Order of two Bloch levels at X in a rectangular lattice with plane group pm

A particle in the infinite continuum has H = −∇² + V, with

V = 0.2 C₁ − 0.3 C₂ − 0.2 C₃ − 0.2 C₄
C₁ = cos x
C₂ = cos y
C₃ = sin y
C₄ = cos x sin y

The coordinates are the phases bᵢ·r of the cell's reciprocal basis, so ∇² = ∂x² + 2∂y², with energies in units of ħ²b₁²/2m. Reciprocal vectors G = (h, j) have integer entries, and |G|² = h² + 2j².

At Bloch vector k = (1/2, 0), sector A is even under (x, y) → (−x, y). Sector B is odd under (−x, y). Bound their lowest levels, E_A and E_B, and Δ = E_B − E_A.

Bounds are rounded outwards (lower ones down, upper ones up). Percentages, and bounds on Δ for this V, come from the printed numbers.

Term by term V ≥ −(0.2×1 + 0.3×1 + 0.2×1 + 0.2×1) = −0.9, and subdividing the cell proves V ≥ v = −0.501.

Sector A has symmetrized waves of kinetic energy 0.25, 2.25, 2.25, …, of which nine are needed.

function | kinetic energy t | mean square
f₁ = cos(x/2) | 0.25 | 1/2
f₂ = cos(3x/2) | 2.25 | 1/2
f₃ = cos(x/2) cos y | 2.25 | 1/4
f₄ = cos(x/2) sin y | 2.25 | 1/4
f₅ = cos(3x/2) cos y | 4.25 | 1/4
f₆ = cos(3x/2) sin y | 4.25 | 1/4
f₇ = cos(x/2) cos 2y | 8.25 | 1/4
f₈ = cos(x/2) sin 2y | 8.25 | 1/4
f₉ = cos(3x/2) sin 2y | 10.25 | 1/4

C₁f₁ = (1/2) f₁ + (1/2) f₂
C₂f₁ = f₃
C₃f₁ = f₄
C₄f₁ = (1/2) f₄ + (1/2) f₆
Vf₁ = 0.1 f₁ + 0.1 f₂ − 0.3 f₃ − 0.3 f₄ − 0.1 f₆
C₁f₃ = (1/2) f₃ + (1/2) f₅
C₂f₃ = (1/2) f₁ + (1/2) f₇
C₃f₃ = (1/2) f₈
C₄f₃ = (1/4) f₈ + (1/4) f₉
Vf₃ = −0.15 f₁ + 0.1 f₃ + 0.1 f₅ − 0.15 f₇ − 0.15 f₈ − 0.05 f₉

So f₁ has energy θ = 0.25 + 0.1 = 0.35, and squared couplings (after normalization) w₂ = 0.1² = 0.01, w₃ = 0.3²/2 = 0.045, w₄ = 0.3²/2 = 0.045 and w₆ = 0.1²/2 = 0.005. Orthogonal to f₁ and f₃, H ≥ t + v ≥ 2.25 − 0.501 = 1.749. So E = 0.2889 is a lower bound if the Schur complement of H − E on f₁ and f₃ is nonnegative. Each other function lowers that by at most the product of its couplings over t + v − E, which leaves 1/2 × [[a, b], [b, c]], with
a = 0.0611 − 0.055/1.4601 − 0.005/3.4601 ≥ 0.02198
c = 1.03055 − 0.005/3.4601 − 0.0225/7.4601 − 0.00125/9.4601 ≥ 1.02595
b = −0.15
As a > 0 and ac ≥ b², E_A ≥ 0.2889. From above, f₁ + u f₃ has energy (0.35 − 0.3 u + 1.175 u²)/(1 + 0.5 u²), and u = 0.15 gives E_A ≤ 0.3278.

Sector B starts at t = 0.25, 2.25, 2.25, …, of which nine are needed.

function | t | mean square
g₁ = sin(x/2) | 0.25 | 1/2
g₂ = sin(3x/2) | 2.25 | 1/2
g₃ = sin(x/2) sin y | 2.25 | 1/4
g₄ = sin(x/2) cos y | 2.25 | 1/4
g₅ = sin(3x/2) sin y | 4.25 | 1/4
g₆ = sin(3x/2) cos y | 4.25 | 1/4
g₇ = sin(x/2) sin 2y | 8.25 | 1/4
g₈ = sin(x/2) cos 2y | 8.25 | 1/4
g₉ = sin(3x/2) sin 2y | 10.25 | 1/4

C₁g₁ = −(1/2) g₁ + (1/2) g₂
C₂g₁ = g₄
C₃g₁ = g₃
C₄g₁ = −(1/2) g₃ + (1/2) g₅
Vg₁ = −0.1 g₁ + 0.1 g₂ − 0.1 g₃ − 0.3 g₄ − 0.1 g₅
C₁g₄ = −(1/2) g₄ + (1/2) g₆
C₂g₄ = (1/2) g₁ + (1/2) g₈
C₃g₄ = (1/2) g₇
C₄g₄ = −(1/4) g₇ + (1/4) g₉
Vg₄ = −0.15 g₁ − 0.1 g₄ + 0.1 g₆ − 0.05 g₇ − 0.15 g₈ − 0.05 g₉

Here θ = 0.25 − 0.1 = 0.15, and w₂ = 0.1² = 0.01, w₃ = 0.1²/2 = 0.005, w₄ = 0.3²/2 = 0.045 and w₅ = 0.1²/2 = 0.005. Keeping g₁ and g₄, with E = 0.1172 below 2.25 − 0.501:
a = 0.0328 − 0.015/1.6318 − 0.005/3.6318 ≥ 0.02223
c = 1.0164 − 0.005/3.6318 − 0.0125/7.6318 − 0.00125/9.6318 ≥ 1.01325
b = −0.15
As a > 0 and ac ≥ b², E_B ≥ 0.1172. From above, g₁ + u g₄ has energy (0.15 − 0.3 u + 1.075 u²)/(1 + 0.5 u²), and u = 0.15 gives E_B ≤ 0.1278.

So far −0.2106 ≤ Δ ≤ −0.1611, which already puts B lower. Now let P project on a sector's n functions of least kinetic energy, listed above or not. Ritz's upper bound ignores the rest. Schur's lower bound keeps the couplings to them, but lowers V to −0.501 among them. Aronszajn's lowers W = V + 0.501 ≥ 0 to WP(PWP)⁻¹PW, and also bounds the second level, which Temple's inequality needs.

sector | n | Ritz (upper) | Schur | Aronszajn | Temple | (upper − best lower)/splitting | time
A | 1 | 0.350 | 0.280 | 0.287 | 0.274 | 35% | 4 ms
A | 4 | 0.3017 | 0.3005 | 0.3005 | 0.2993 | 0.66% | 4 ms
A | 11 | 0.3007065 | 0.3006968 | 0.3006969 | 0.3006582 | 0.0053% | 5 ms
A | 25 | 0.30069737 | 0.30069736 | 0.30069736 | 0.30069736 | 5.5×10⁻⁶% | 5 ms
B | 1 | 0.150 | 0.111 | 0.115 | 0.109 | 19% | 4 ms
B | 4 | 0.1209 | 0.1197 | 0.1197 | 0.1186 | 0.66% | 3 ms
B | 11 | 0.1198595 | 0.1198529 | 0.1198530 | 0.1198279 | 0.0036% | 3 ms
B | 25 | 0.11985332 | 0.11985331 | 0.11985331 | 0.11985331 | 5.5×10⁻⁶% | 4 ms

Hence −0.18084406 ≤ Δ ≤ −0.18084404, and B is lower. Among all the levels at this k (uncertified), E_A is band 2 and E_B is band 1.

First-order perturbation theory gives Δ = −0.2. Second order gives 0.35 − 0.1/2 − 0.005/4 ≈ 0.29875 for A, which is provably too low, by about 1.1% of |Δ|. For B it gives 0.15 − 0.06/2 − 0.005/4 ≈ 0.11875, which is provably too low, by about 0.61% of |Δ|.

With λV in place of V, the two unrounded second-order sums predict Δ ≈ −0.2 λ + 0.02 λ².

λ | predicted | certified Δ
−1 | 0.220 | [0.219, 0.220]
0.25 | −0.0488 | [−0.0488, −0.0487]
0.5 | −0.0950 | [−0.0951, −0.0950]
1 | −0.180 | [−0.181, −0.180]
2 | −0.320 | [−0.331, −0.330]
4 | −0.480 | [−0.582, −0.581]